A few dressed operators in place of all of T1 and T2: 6 electrons in 7 orbitals of the molecule [NH2][Be][F]

The molecule BeFH₂N (SMILES [NH2][Be][F]). It lies in the yz plane. Bond lengths in Å: N–Be 1.51. We keep 6 electrons in 7 localized RHF/6-31G* orbitals, and freeze the other 16. Filled in the mean field: 1 = σ(N–Be), 2 = px(F), 3 = px(N). Empty: 4 = py(Be), 5 = px(Be), 6 = σ*(N–Be), 7 = outer px(N). Outer orbitals lie beyond the valence shells.

H = Σ h_pq E_pq + ½ Σ (pq|rs)(E_pq E_rs − δ_qr E_ps), where E_pq = a_p†a_q + b_p†b_q, and a and b annihilate up and down electrons. Our bounds are for this finite model, defined by these rounded integrals, with h_pq = h_qp, (pq|rs) = (qp|rs) = (rs|pq) and all others zero. Repulsion integrals under 4 were replaced by their mean field. All energies are in millihartree.
h11 = −2959, h22 = −2270, h33 = −2409, h44 = −1654, h55 = −1676, h66 = −1594, h77 = −1253, h16 = −284, h23 = 4, h25 = 58, h27 = −79, h35 = 191, h37 = 384, h57 = −150
(11|11) = 735, (11|22) = 221, (11|33) = 561, (11|44) = 340, (11|55) = 368, (11|66) = 513, (11|77) = 490, (22|22) = 846, (22|33) = 188, (22|44) = 329, (22|55) = 330, (22|66) = 271, (22|77) = 234, (33|33) = 584, (33|44) = 278, (33|55) = 329, (33|66) = 417, (33|77) = 506, (44|44) = 367, (44|55) = 325, (44|66) = 327, (44|77) = 268, (55|55) = 359, (55|66) = 341, (55|77) = 312, (66|66) = 413, (66|77) = 385, (77|77) = 469
(13|13) = 70, (14|14) = 14, (15|15) = 14, (16|16) = 99, (17|17) = 25, (24|24) = 4, (25|25) = 41, (26|26) = 5, (27|27) = 19, (35|35) = 55, (36|36) = 21, (37|37) = 102, (45|45) = 17, (46|46) = 27, (56|56) = 27, (57|57) = 49, (67|67) = 32
(11|16) = 122, (11|23) = −4, (11|25) = 21, (11|35) = −73, (11|37) = −130, (11|57) = 103, (22|16) = −19, (22|23) = −6, (22|25) = −131, (22|27) = 79, (22|35) = 30, (22|37) = −15, (22|57) = −68, (33|16) = 104, (33|23) = −8, (33|25) = 18, (33|35) = −108, (33|37) = −119, (33|57) = 108, (44|16) = −22, (44|27) = 6, (44|35) = 16, (44|37) = −22, (55|25) = 6, (55|27) = 4, (55|35) = 6, (55|37) = −40, (55|57) = 10, (66|16) = 56, (66|25) = 9, (66|27) = 4, (66|35) = −32, (66|37) = −78, (66|57) = 55, (77|16) = 96, (77|23) = −6, (77|25) = 6, (77|27) = 7, (77|35) = −88, (77|37) = −108, (77|57) = 88
(13|15) = −4, (13|17) = −25, (13|36) = 10, (13|56) = −32, (13|67) = −42, (14|46) = −17, (15|17) = 12, (15|36) = −15, (15|56) = −9, (16|23) = −4, (16|35) = −55, (16|37) = −70, (16|57) = 43, (17|36) = −19, (17|56) = 6, (17|67) = 17, (23|35) = 5, (25|27) = −26, (25|57) = 12, (27|57) = −4, (34|45) = 5, (35|37) = 53, (35|57) = −41, (36|56) = 6, (36|67) = −5, (37|57) = −50, (56|67) = 20

Can we bound the energy E of the lowest singlet to within 0.2 with a few well-chosen sums of cubic operators? The variational 2-RDM (two-electron reduced density matrix) lower bound, or bootstrap, is a semidefinite program. Its unknowns are the one- and two-body moments (expectation values), and it minimizes ⟨H⟩ under conditions that the true state meets. The moments that it finds, the minimizer, need not be those of any state. They can be taken real, and averaged over spin rotations and the changes of orbitals' signs that leave H unchanged. We start with the sum rules ⟨N⟩ = 6, ⟨E_pq N⟩ = 6⟨E_pq⟩ and ⟨S²⟩ = 0, and with ⟨O†O⟩ ≥ 0 for every O that removes two electrons (the P condition), adds two (Q) or moves one (G). The three-index conditions T1 and T2 are large, so we impose them only on a few chosen operators, such as eigenvectors of their matrices at the current minimizer. Each can give a separate inequality, or a row of a small matrix, which covers their combinations too. At each step we try further conditions, shortlist them by their results, and from that list keep the cheapest that meets the target, or else the cheapest that gains at least three quarters as much as the best.

For orbital 1, say, α1 = a1†a1, β1 = b1†b1, α1′ = 1 − α1, n1 = E11, m1 = 2 − n1, S1 is its spin, and z1 and d1 project on zero and double occupation. A configuration lists the number of electrons in each orbital. The upper bound comes from a truncated configuration-interaction (CI) trial state, here multireference CISD (up to two electrons moved from 2220000 or 1210110), at −9400.730. Its main configurations, with their weights rounded down, are 2220000 98.3%, 1210110 0.33%, 2200200 0.28%, 1210011 0.25%, 2200101 0.21%, 0220020 0.18%. We build several such states with the help of full CI, which is affordable here, and pick one with a small error. Full CI also guides the search, by showing how much is left to gain. Numbers are computed in floating point unless they are called proved. Proved bounds are rounded outwards. Unproved energies and gains can be off by 1 in their last digit, as we round them so that they add up. Working uses the printed numbers, an expectation value given without working uses the unrounded moments, and a 0 may be a small number rounded.

Step 1. P, Q and G give −9402.690, which leaves a gap of 1.960. We show a few of the moments, rounded, in units of 10⁻⁴. We mostly pick ones that differ a lot from the trial state's, or that a test below depends on.
moment | meaning | trial state | minimizer
m1m2 | holes in σ(N–Be) times holes in px(F) | 0 | 63
m2m3 | holes in px(F) times holes in px(N) | 0 | 55
m2n5 | holes in px(F) times electrons in px(Be) | 38 | 67
m2n6 | holes in px(F) times electrons in σ*(N–Be) | 0 | 67
n6n7 | electrons in σ*(N–Be) times electrons in outer px(N) | 26 | 67
E73² | a pair from px(N) to outer px(N) | −831 | −961
E51E63 | electrons from σ(N–Be) to px(Be) and from px(N) to σ*(N–Be) | −149 | −76
Against the trial state, the minimizer changes the terms of H that move no electrons by +2.57. Among the others, it saves most on moving a pair from px(N) to outer px(N) (−1.33), then two electrons from σ(N–Be) and px(N) to px(Be) and σ*(N–Be) (−0.93), then a pair from σ(N–Be) to σ*(N–Be) (−0.71).
With K = n4 + n5 + n6 + n7 electrons excited, ⟨K(K − 1)⟩/⟨K⟩ would be 1 for double excitations alone. It is 0.99 in the trial state and 1.66 in the minimizer, whose excitations come in larger bunches.

Erdahl's T1 condition is ⟨O†O + OO†⟩ ≥ 0 for any sum O of products of three annihilators. The three-body terms cancel. T2 is like T1, but for products of a creator followed by two annihilators.
We count one eigenvector for each spin multiplet, and mark the quartets with a star. T1's lowest eigenvalues are −18, −17, −13, −13, −13, −11, −10, −9.2*. T2's lowest eigenvalues are −26, −26, −25, −24, −18, −18, −18, −17. The lowest eigenvector of T2 begins 0.40 a2†b5a2 + 0.40 b2†b5b2 − 0.25 a3†b5a3 − 0.24 b3†b5b3 − 0.22 a6†b7a1. These terms carry 49% of its weight, and on their own give ⟨O†O + OO†⟩ = 1015, so the small terms are what makes it negative.

To find the numbered tests, we scan thousands of simple three-index inequalities at the minimizer, and pick a few that it breaks, favouring short ones with a large estimated gain.

(1) This tests the spins and occupations of σ(N–Be), px(F) and px(Be) with the T2 operators u = E15a2, v = E12a5 and w = E12a7, writing (u,v) for ⟨u†v + vu†⟩.
(u,u) = ⟨m2 − ½ m1m2 + ½ m1n5 − ½ m2n5 − 2 S1·S5⟩ = 37 − ½(63) + ½(55) − ½(67) − 2(11) = −22.5, which is already impossible
(v,v) = ⟨m2 − ½ m1m2 + ½ m1n5 − ½ m2n5 − 2 S1·S2⟩ = 37 − ½(63) + ½(55) − ½(67) − 2(2) = −4.5, which is already impossible
(w,w) = ⟨m2 − ½ m1m2 + ½ m1n7 − ½ m2n7 − 2 S1·S2⟩ = 37 − ½(63) + ½(66) − ½(36) − 2(2) = 16.5
(u,v) = ⟨−½ m2 + ¼ m1m2 − ¼ m1n5 + ¼ m2n5 + S1·S2 + S1·S5 − S2·S5⟩ = −½(37) + ¼(63) − ¼(55) + ¼(67) + 2 + 11 − (−1) = 14.25
(u,w) = ⟨−½ E71E15 + ½ E72E25⟩ = −½(1) + ½(−8) = −4.5
(v,w) = ⟨½ E75m1 − ½ E75m2⟩ = ½(36) − ½(−14) = 25
For O = 2u − v + w, (O,O) = 4(−22.5) + (−4.5) + 16.5 − 4(14.25) + 4(−4.5) − 2(25) = −203, which is impossible. The trial state gives 33.

T2′ extends T2 by letting each of its two squares add its own single annihilators, on any of the same orbitals, to O. Three sets in braces give the orbitals for each of O's three factors. Eigenvectors halfway to the trial state are taken at the mean of its moments and the minimizer's. Hastings's perturbative operators are [T, a_p] for empty p and [T†, a_p] for filled p, where T = ½ Σ (pi|qj) E_pi E_qj/(ε_i + ε_j − ε_p − ε_q), over filled i, j and empty p, q, has the double excitations of first-order perturbation theory, and ε is the diagonal of the Fock matrix.
A condition's cost is its number of Lagrange multipliers: one for an equation or inequality, and r(r + 1)/2 for each spin block with r rows, which makes 3724 for P, Q and G. Its gain is the rise in the bound when we add it and solve again.
To search for good orbitals for a type of condition, we estimate the gains of many choices, solve with up to three of the most promising, and list the best. Other candidates may just take the orbitals of a numbered test. In all we solve with 14 conditions, and list 12.
condition | cost | gain
lowest T2 eigenvector | 1 | 0.490
(1) alone | 1 | 0.225
6 lowest T1 eigenvectors as separate inequalities | 6 | 0.653
6 lowest T2 eigenvectors as separate inequalities | 6 | 0.635
6 lowest T1 eigenvectors as one matrix | 21 | 0.719
6 lowest T1 eigenvectors halfway to the trial state as one matrix | 21 | 0.725
6 lowest T2 eigenvectors as one matrix | 21 | 0.786
6 lowest T2 eigenvectors halfway to the trial state as one matrix | 21 | 0.887
12 lowest T1 eigenvectors as one matrix | 58 | 0.767
T1 on {1,6}{3,5}{3,7} | 126 | 0.438
T2′ on the commutators [H, a_p] | 231 | 0.000
T2′ on the perturbative operators | 231 | 0.201
We keep the 6 lowest T2 eigenvectors halfway to the trial state as one matrix, and the gap falls to 1.073.

Step 2. The unit is now 10⁻⁵.
moment | meaning | trial state | minimizer
z2 | px(F) empty | 114 | 138
m1m2 | holes in σ(N–Be) times holes in px(F) | 2 | 170
S2·S3 | spin correlation of px(F) and px(N) | −1 | −48
E61² | a pair from σ(N–Be) to σ*(N–Be) | −8546 | −9096
E73² | a pair from px(N) to outer px(N) | −8306 | −9169
⟨K(K − 1)⟩/⟨K⟩ is 1.22, against 0.99 in the trial state.

T1's lowest eigenvalues are −81, −69, −55, −50, −42, −37, −34, −31. T2's lowest eigenvalues are −102, −96, −91, −81, −81, −74, −69, −68. The lowest eigenvector of T2 begins 0.43 a6†b7a3 − 0.36 a1†b3a3 − 0.28 a6†a7b3 + 0.26 a6†b5a3 − 0.24 a6†b6a6. These terms carry 52% of its weight, and on their own give ⟨O†O + OO†⟩ = 47.

(2) This tests a diagonal element of T2 on px(F) and px(N), with u = b2†a2a3.
(u,u) = ⟨α2β2′α3 + α2′β2α3′⟩ = ⟨½ m2 − z2 + ⅔ S2·S3⟩ = ½(298) − 138 + ⅔(−48) = −21, which is impossible. The trial state gives 4.7. Mixing in 21/25.7 ≈ 82% of the trial state would repair it, so alone it can close at most that much of the gap.

We solve with 12 conditions, and list 10.
condition | cost | gain
(2) alone | 1 | 0.017
6 lowest T1 eigenvectors as separate inequalities | 6 | 0.157
6 lowest T2 eigenvectors as separate inequalities | 6 | 0.115
12 lowest T1 eigenvectors as separate inequalities | 12 | 0.220
6 lowest T1 eigenvectors as one matrix | 21 | 0.200
6 lowest T1 eigenvectors halfway to the trial state as one matrix | 21 | 0.222
6 lowest T2 eigenvectors as one matrix | 21 | 0.154
T1 on {2}{3,4}{5,7} | 46 | 0.177
12 lowest T2 eigenvectors as one matrix | 67 | 0.294
6 lowest T2 eigenvectors in one matrix with those kept | 78 | 0.189
We keep the 6 lowest T1 eigenvectors halfway to the trial state as one matrix, and the gap falls to 0.851.

Step 3. The unit is now 10⁻⁴.
moment | meaning | trial state | minimizer
z2 | px(F) empty | 11 | 13
m1m2 | holes in σ(N–Be) times holes in px(F) | 0 | 17
m1n5 | holes in σ(N–Be) times electrons in px(Be) | 39 | 60
S1·S2 | spin correlation of σ(N–Be) and px(F) | 0 | 4
E73² | a pair from px(N) to outer px(N) | −831 | −891
⟨K(K − 1)⟩/⟨K⟩ is 1.21, against 0.99 in the trial state.

T1's lowest eigenvalues are −6.3, −4.7, −4.4, −4.1, −3.6, −3.3, −2.9*, −2.7. T2's lowest eigenvalues are −9.0, −7.2, −7.2, −6.6, −6.6, −5.9*, −5.6, −5.6. The lowest eigenvector of T2 begins 0.41 a1†b3a3 − 0.40 a1†b1a1 − 0.24 a6†b5a5 + 0.24 a2†b2a1 − 0.21 b3†b5b1. These terms carry 49% of its weight, and on their own give ⟨O†O + OO†⟩ = 1584.

(3) This tests the spins and occupations of σ(N–Be) and px(F) with the T2′ operators u = a2E21 and v = m2a1.
(u,u) = ⟨m2 − z2 − 2 S1·S2⟩ = 29 − 13 − 2(4) = 8
(v,v) = ⟨m2 + 2 z2⟩ = 29 + 2(13) = 55
(u,v) = ⟨½ m2 + z2⟩ = ½(29) + 13 = 27.5
For O = 2u − v, (O,O) = 4(8) + 55 − 4(27.5) = −23, which is impossible. The trial state gives 3.

We solve with 13 conditions, and list 11.
condition | cost | gain
lowest T1 eigenvector | 1 | 0.063
(3) alone | 1 | 0.020
6 lowest T1 eigenvectors as separate inequalities | 6 | 0.132
6 lowest T2 eigenvectors as separate inequalities | 6 | 0.144
6 lowest T2 eigenvectors as one matrix | 16 | 0.154
6 lowest T2 eigenvectors halfway to the trial state as one matrix | 16 | 0.166
6 lowest T1 eigenvectors as one matrix | 21 | 0.140
6 lowest T2 eigenvectors in one matrix with those kept | 67 | 0.202
6 lowest T1 eigenvectors in one matrix with those kept | 78 | 0.177
T2 on {1}†{2,3}{2,5,7} | 81 | 0.038
T2′ on the perturbative operators | 231 | 0.078
We keep the 6 lowest T2 eigenvectors halfway to the trial state as one matrix, and the gap falls to 0.685.

Step 4. The unit is now 10⁻⁵.
moment | meaning | trial state | minimizer
d4 | py(Be) doubly occupied | 7 | 25
n4 | electrons in py(Be) | 14 | 71
m1m2 | holes in σ(N–Be) times holes in px(F) | 2 | 146
S4·S7 | spin correlation of py(Be) and outer px(N) | 0 | 16
E73² | a pair from px(N) to outer px(N) | −8306 | −8804
Against the trial state, the minimizer changes the terms of H that move no electrons by +1.38. Among the others, it saves most on moving a pair from px(N) to outer px(N) (−0.51), then two electrons from σ(N–Be) and px(N) to σ*(N–Be) and outer px(N) (−0.42), then two electrons from σ(N–Be) and px(N) to px(Be) and σ*(N–Be) (−0.27).
⟨K(K − 1)⟩/⟨K⟩ is 1.19, against 0.99 in the trial state.

T1's lowest eigenvalues are −53, −34, −33, −28, −25, −25, −23*, −22. T2's lowest eigenvalues are −64, −57, −56, −53, −50, −50, −49, −48*. The lowest eigenvector of T2 begins 0.34 a3†a6b3 + 0.30 a6†b6a6 + 0.26 b6†b6b1 + 0.26 a6†a6b1 + 0.22 a5†a7b1. These terms carry 39% of its weight, and on their own give ⟨O†O + OO†⟩ = 195.

(4) This tests the spins and occupations of py(Be) and outer px(N) with the T2 operators u = b4†a4b7, v = α4a7 and w = β4a7.
(u,u) = ⟨α4β4′β7 + α4′β4β7′⟩ = ⟨½ n4 − d4 − ⅔ S4·S7⟩ = ½(71) − 25 − ⅔(16) ≈ −0.2, which is already impossible
(v,v) = ⟨α4α7 + α4α7′⟩ = ⟨½ n4⟩ = ½(71) = 35.5
(w,w) = ⟨β4α7 + β4α7′⟩ = ⟨½ n4⟩ = ½(71) = 35.5
(u,v) = ⟨a4†b7†b4a7⟩ = ⟨−⅔ S4·S7⟩ = −⅔(16) ≈ −10.7
(u,w) = ⟨−a4†b7†b4a7⟩ = ⟨⅔ S4·S7⟩ = ⅔(16) ≈ 10.7
(v,w) = ⟨α4β4⟩ = ⟨d4⟩ = 25
For O = 2u + v − w, (O,O) = 4(−0.2) + 35.5 + 35.5 + 4(−10.7) − 4(10.7) − 2(25) ≈ −65, which is impossible. The trial state gives 0.

We solve with 11 conditions, and list 10.
condition | cost | gain
T2 on {4}†{4}{7} | 4 | 0.007
6 lowest T1 eigenvectors as separate inequalities | 6 | 0.054
6 lowest T2 eigenvectors as separate inequalities | 6 | 0.036
12 lowest T1 eigenvectors as separate inequalities | 12 | 0.078
6 lowest T2 eigenvectors halfway to the trial state as one matrix | 16 | 0.053
6 lowest T1 eigenvectors as one matrix | 21 | 0.059
6 lowest T2 eigenvectors as one matrix | 21 | 0.049
6 lowest T1 eigenvectors in one matrix with those kept | 78 | 0.076
T1 on {2}{5,7}{2,3,4,5,7} | 120 | 0.063
6 lowest T2 eigenvectors in one matrix with those kept | 154 | 0.099
We keep the 12 lowest T1 eigenvectors as separate inequalities, and the gap falls to 0.607.

Step 5. The unit is now 10⁻⁴.
moment | meaning | trial state | minimizer
n5 | electrons in px(Be) | 139 | 150
m1m2 | holes in σ(N–Be) times holes in px(F) | 0 | 13
m2n5 | holes in px(F) times electrons in px(Be) | 38 | 41
m2n7 | holes in px(F) times electrons in outer px(N) | 9 | 17
E61² | a pair from σ(N–Be) to σ*(N–Be) | −855 | −896

T1's lowest eigenvalues are −2.3, −2.2, −2.0, −1.9*, −1.8, −1.6*, −1.4, −1.4. T2's lowest eigenvalues are −3.9, −3.8, −3.6, −3.3, −3.1, −3.0, −2.9, −2.9. The lowest eigenvector of T2 begins 0.24 b2†b5b2 − 0.22 b6†b7b1 + 0.22 a7†b5a5 + 0.21 a2†b5a2 + 0.20 b1†b6b3. These terms carry 24% of its weight, and on their own give ⟨O†O + OO†⟩ = 2044.

(5) This tests the amplitude for moving an electron from px(Be) to outer px(N) with the T1 operators u = a2a5b7, v = a2a5b5 and w = a2a7b7.
(u,u) = ⟨α2α5β7 + α2′α5′β7′⟩ = ⟨½ m2 − ¼ m2n5 − ¼ m2n7 + ¼ n5n7 + ⅓ S2·S5 − ⅓ S2·S7 − ⅓ S5·S7⟩ = ½(27) − ¼(41) − ¼(17) + ¼(29) + ⅓(−2) − ⅓(0) − ⅓(−19) ≈ 11.9
(v,v) = ⟨α2α5β5 + α2′α5′β5′⟩ = ⟨½ m2 + d5 − ½ m2n5⟩ = ½(27) + 40 − ½(41) = 33
(w,w) = ⟨α2α7β7 + α2′α7′β7′⟩ = ⟨½ m2 + d7 − ½ m2n7⟩ = ½(27) + 20 − ½(17) = 25
(u,v) = ⟨−b7†b5α2′ + b7†b5α5⟩ = ⟨½ n5E75 − ⅓ E75m2 + ⅙ E72E25⟩ = ½(30) − ⅓(−19) + ⅙(−9) ≈ 19.8
(u,w) = ⟨−a7†a5α2′ + a7†a5β7⟩ = ⟨½ E75n7 − ⅙ E75m2 − ⅙ E72E25⟩ = ½(27) − ⅙(−19) − ⅙(−9) ≈ 18.2
(v,w) = ⟨a7†b7†b5a5⟩ = ⟨½ E75²⟩ = ½(53) = 26.5
For O = 3u − v − w, (O,O) = 9(11.9) + 33 + 25 − 6(19.8) − 6(18.2) + 2(26.5) = −9.9, which is impossible. The trial state gives 1.9. So alone it can close at most 9.9/11.8 ≈ 84% of the gap.

We solve with 12 conditions, and list 10.
condition | cost | gain
lowest T1 eigenvector | 1 | 0.014
(5) alone | 1 | 0.010
6 lowest T1 eigenvectors as separate inequalities | 6 | 0.026
6 lowest T2 eigenvectors as separate inequalities | 6 | 0.045
12 lowest T2 eigenvectors as separate inequalities | 12 | 0.053
6 lowest T1 eigenvectors as one matrix | 13 | 0.030
6 lowest T2 eigenvectors as one matrix | 21 | 0.055
T1 on {2,3}{3,7}{3,5,7} | 101 | 0.019
6 lowest T2 eigenvectors in one matrix with those kept | 154 | 0.089
6 lowest T1 eigenvectors in one matrix with those kept | 220 | 0.062
We keep the 6 lowest T2 eigenvectors in one matrix with those kept, and the gap falls to 0.518.

Step 6. The unit is now 10⁻⁵.
moment | meaning | trial state | minimizer
d4 | py(Be) doubly occupied | 7 | 13
m2m3 | holes in px(F) times holes in px(N) | 2 | 103
m2n6 | holes in px(F) times electrons in σ*(N–Be) | 3 | 57
S4·S7 | spin correlation of py(Be) and outer px(N) | 0 | 6
E73² | a pair from px(N) to outer px(N) | −8306 | −8687

T1's lowest eigenvalues are −22, −14, −14, −13, −11, −10, −8.3, −8.3. T2's lowest eigenvalues are −29, −27, −22, −22, −21, −20, −18, −17*. The lowest eigenvector of T2 begins 0.45 a2†b3a3 − 0.35 a5†a7b2 + 0.28 a5†a5b2 − 0.27 b5†b7b2 − 0.26 a2†a3b2. These terms carry 54% of its weight, and on their own give ⟨O†O + OO†⟩ = 221.

(6) This tests a diagonal element of T2 on py(Be) and outer px(N), with u = b4†a4b7.
(u,u) = ⟨α4β4′β7 + α4′β4β7′⟩ = ⟨½ n4 − d4 − ⅔ S4·S7⟩ = ½(27) − 13 − ⅔(6) = −3.5, which is impossible. The trial state gives 0.

condition | cost | gain
T2 on {4}†{4}{7} | 4 | 0.005
6 lowest T1 eigenvectors as separate inequalities | 6 | 0.025
6 lowest T2 eigenvectors as separate inequalities | 6 | 0.042
T1 on {2}{5,7}{5,7} | 11 | 0.003
6 lowest T1 eigenvectors as one matrix | 21 | 0.035
6 lowest T1 eigenvectors halfway to the trial state as one matrix | 21 | 0.049
6 lowest T2 eigenvectors as one matrix | 21 | 0.047
12 lowest T2 eigenvectors as one matrix | 51 | 0.056
6 lowest T1 eigenvectors in one matrix with those kept | 256 | 0.078
6 lowest T2 eigenvectors in one matrix with those kept | 277 | 0.076
We keep the 6 lowest T1 eigenvectors in one matrix with those kept, and the gap falls to 0.440.

We stop here, at our limit of six steps.

These six additions cost 480, and fall short of the target. Leaving out each addition in turn would lose 0.000, 0.000, 0.000, 0.000, 0.103 and 0.078. For comparison, P, Q and G would leave 0.506 with all of T1 at a cost of 6958, or 0.128 with all of T2′ at a cost of 74781.

For the conditions that we kept, the Lagrange multipliers write H as a constant plus terms with nonnegative expectation values (a sum-of-squares certificate, too long to print). Rounding them and the trial state, checking in exact arithmetic and rounding the result outwards proves −9401.171 ≤ E ≤ −9400.729.
Evaluating the certificate in the trial state shows where the remaining gap is, rounded so as to add up: 0.046 in P, 0.022 in Q, 0.191 in G, 0.002 in step 4's addition, 0.102 in step 5's addition and 0.077 in step 6's addition. The other conditions have under 0.001 each. Full CI gives −9400.827, so 0.097 of the gap is the trial state's own error.